The best order of 4 unequal ions in a linear harmonic trap

4 classical particles move on the x axis: 1 of kind A (charge q = 1, trap energy 0.5x²), 1 of kind B (charge q = 2, trap energy x²) and 2 of kind C (charge q = 3, trap energy 1.5x²). A pair at distance r adds qq′/r. Find the order in the ground state, and enclose its energy E₀.

Bounds, including the cost of other orders, are rounded outwards (lower ones down, upper ones up), and the closest rival's energy down and its slack up. Percentages come from the printed bounds.

Clusters first. Write each trap energy as kx²/2. The k total 9, so Lagrange's identity bounds the trap energy below by Σ_pairs kk′r²/18, and each pair can be minimized alone.
pair | number | energy | best r | minimum
AB | 1 | (1/9)r² + 2/r | 2.08 | 1.4422
AC | 2 | (1/6)r² + 3/r | 2.08 | 2.1634
BC | 2 | (1/3)r² + 6/r | 2.08 | 4.3267
CC | 1 | (1/2)r² + 9/r | 2.08 | 6.4901
So E₀ ≥ 20.91. The sum of a triple's three such pair energies has the minimum (certified as below) ACB 8.586 (×2), ACC 11.716 (×1), BCC 16.774 (×1). Each pair lies in 2 triples, and dividing the total by 2 gives E₀ ≥ 22.83.

In a fixed order each pair energy is convex in x′ − x, so it lies above its tangent at trial positions, a constant force qq′/r². The particles then decouple. With G the net force on one from the others, minimizing kx²/2 − Gx gives E ≥ E_trial − Σ (kx − G)²/(2k) for that whole order. Take ACCB at −2.3, −1, 0.5, 1.9. For each later particle, a row gives the distance, the pair energy and the force on that particle.
A₁ | 1.3, 2.30769, 1.7751 | 2.8, 1.07143, 0.3827 | 4.2, 0.47619, 0.1134
C₂ | 1.5, 6, 4 | 2.9, 2.06897, 0.7134
C₃ | 1.4, 4.28571, 3.0612
particle | G | kx | slack
A₁ | −2.2712 | −2.3 | 0.000415
C₂ | −2.9383 | −3 | 0.000634
C₃ | 1.3215 | 1.5 | 0.00531
B₄ | 3.888 | 3.8 | 0.00194
The rows' pair energies sum to 3.85531 + 8.06897 + 4.28571, and the trap adds 8.13000. The minimum for ACCB is therefore in [24.3316, 24.3400].

trial for ACCB | lower | upper | gap/E₀
equal spacing 1.4 from −2.3, matched to the equilibrium | 24.11 | 24.40 | 1.2%
equilibrium rounded to 0.1 | 24.3316 | 24.3400 | 0.035%
equilibrium rounded to 0.01 | 24.33818 | 24.33869 | 0.0021%
equilibrium rounded to 0.001 | 24.3385768 | 24.3385798 | 1.2×10⁻⁵%
Measured from the final upper bound, the cluster bounds leave 14% and 6.2%.

The closest rival, ABCC, taken at −2.37, −1.27, 0.05, 1.58, has the unbalanced forces 0.013, 0.011, −0.039, 0.036, so it can't go below its energy less its slack, 24.520 − 0.001 = 24.519. Certifying all 6 orders (up to reflection) at their equilibria, in interval arithmetic, took under 0.01 s.
rank | order | spacings | E, at least
1 | ACCB | 1.29, 1.49, 1.42 | 24.3385790
2 | ABCC | 1.10, 1.32, 1.53 | 24.519
3 | ACBC | 1.29, 1.29, 1.34 | 24.606
4 | BACC | 0.98, 1.07, 1.53 | 24.751
5 | BCAC | 1.40, 1.06, 1.10 | 24.780
6 | CABC | 1.08, 0.89, 1.32 | 25.092
The first equilibrium's energy is at most 24.3385791. So 24.3385790 ≤ E₀ ≤ 24.3385791, and the ground state is ACCB. Any inequivalent order costs at least 0.18 more, about 0.74% of E₀.